Glauber dynamics of the Ising antiferromagnet in a field on the cubic lattice with a site on every edge

Every site of the cubic lattice with a site on every edge (each corner site has 6 neighbours; each edge site has 2 neighbours) has a spin + or −. A configuration's weight has a factor 3/5 per bond with equal spins and 2 per +. At rate 1 each site is redrawn given the rest. Bound the generator's least nonzero decay rate Δ, for all large periodic systems whose sides are multiples of 6 cells.

All bounds and ranges are rounded outwards (lower limits down, upper ones up). The percentage width comes from the printed bounds.

Dobrushin's bound. A one-site difference between two coupled copies heals at rate 1. It spreads to a neighbour no faster than its influence, the total variation by which it changes that neighbour's law. So Δ ≥ 1 − Σ influence. Throughout, outside neighbours are treated as independent, even if shared or adjacent, which only adds cases. A site's law, as one neighbour (the partner) changes, with one row for each value of its odds:
other neighbours | odds +:− without the partner | P(+) if the partner is +, − | influence (decimals rounded up)
corner site:
+++++ | 486:3125 | 1458/17083, 162/787 | 0.1205
++++− | 54:125 | 162/787, 18/43 | 0.2128
+++−− | 6:5 | 18/43, 2/3 | 32/129
++−−− | 10:3 | 2/3, 50/59 | 32/177
+−−−− | 250:27 | 50/59, 1250/1331 | 0.0917
−−−−− | 6250:243 | 1250/1331, 31250/31979 | 0.0381
edge site:
+ | 6:5 | 18/43, 2/3 | 32/129
− | 10:3 | 2/3, 50/59 | 32/177
Here weighting corner and edge sites 19:11 multiplies each term by the neighbour's weight over the site's, and 1 − max((66/19)·32/129, (38/11)·32/129) gives Δ ≥ 113/817.

Pairs. Minus the generator is a sum H of projectors hₓ = 1 − (conditional average over site x), which commute unless adjacent, so H² ≥ H + Σ{h,h′} over bonds. Also {h,h′} ≥ −c(th + h′/t) for any t > 0, with c the two sites' maximal correlation given the rest. The largest distinct values:
their odds without each other | joint weights | c²
6:5, 6:5 | [[36,50], [50,25]] | 1600²/(86·75·86·75) = 1024/16641
So the largest c equals the largest influence, and this gains nothing on Dobrushin.

The coefficient of h may depend on the other sites, which h leaves alone. An exact check shows {h,h′} + ah + a′h′ ≥ 0 with these a, listed by the site's odds without its partner, for partner +, −:
corner site: 486:3125 → 0.126, 0.017; 54:125 → 0.147, 0.092; 6:5 → 0.143, 0.151; 10:3 → 0.1, 0.168; 250:27 → 0.042, 0.149; 6250:243 → 0.007, 0.126
edge site: 6:5 → 0.376, 0.481; 10:3 → 0.272, 0.376
Over its bonds, a site's a add up, for example, to 0.017 + 5·0.147 = 0.752 amid +++++− (corner); 2·0.092 + 4·0.143 = 0.756 amid ++++−− (corner); 3·0.151 + 3·0.1 = 0.753 amid +++−−− (corner); 4·0.168 + 2·0.042 = 0.756 amid ++−−−− (corner); 2·0.376 = 0.752 amid ++ (edge); 0.481 + 0.272 = 0.753 amid +− (edge); 2·0.376 = 0.752 amid −− (edge). The largest possible sum is 0.756, so Δ ≥ 0.244.

Clusters. A semidefinite program shares the products in H² among the bonds and the connected sets of k sites, so that each set's Σb{h,h′} + Σah is ≥ 0 for every boundary. Then Δ ≥ 1 − Σa, summed over the sets that contain a site.
k | shapes | boundary cases | Δ ≥ (each a constant) | Δ ≥ (each a depends on the neighbours) | unknowns in the latter | seconds
2 | 1 | 12 | 0.140 | 0.248 | 16 | 0.02
3 | 2 | 48 | 0.199 | 0.269 | 54 | 0.08
4 | 2 | 88 | 0.225 | 0.276 | 84 | 0.7
5 | 4 | 259 | 0.234 | 0.281 | 158 | 14
Without the positive products of non-neighbours, k = 5 gives 0.261.

Upper bound. Δ ≤ ⟨H²⟩/⟨H⟩ for any test function. Take Σεₓuₓ, with u = 1, −1 on +, − and ε alternating in sign, of size 2:1 on corner and edge sites. With dₓ = hₓuₓ, the ratio is 1 + 2Σ_bonds Re(ε*ε′)⟨dd′⟩/Σ_sites |ε|²⟨d²⟩. Each average lies between its extremes over all boundary conditions of a surrounding patch:
patch | ⟨d²⟩ corner | ⟨d²⟩ edge | ⟨dd′⟩ | Δ ≤
8 sites (0.02 s) | 0.646 to 0.731 | 0.655 to 0.931 | 0.122 to 0.18 | 0.488
10 sites (0.02 s) | 0.655 to 0.731 | 0.672 to 0.914 | 0.125 to 0.176 | 0.471
14 sites (0.03 s) | 0.668 to 0.729 | 0.711 to 0.848 | 0.132 to 0.161 | 0.420
20 sites (0.9 s) | 0.676 to 0.728 | 0.721 to 0.845 | 0.136 to 0.16 | 0.401
Per cell, the last is 1 + (−24·0.136)/(4·0.728 + 3·0.845). So 0.281 ≤ Δ ≤ 0.401, a width of 30% of the upper bound.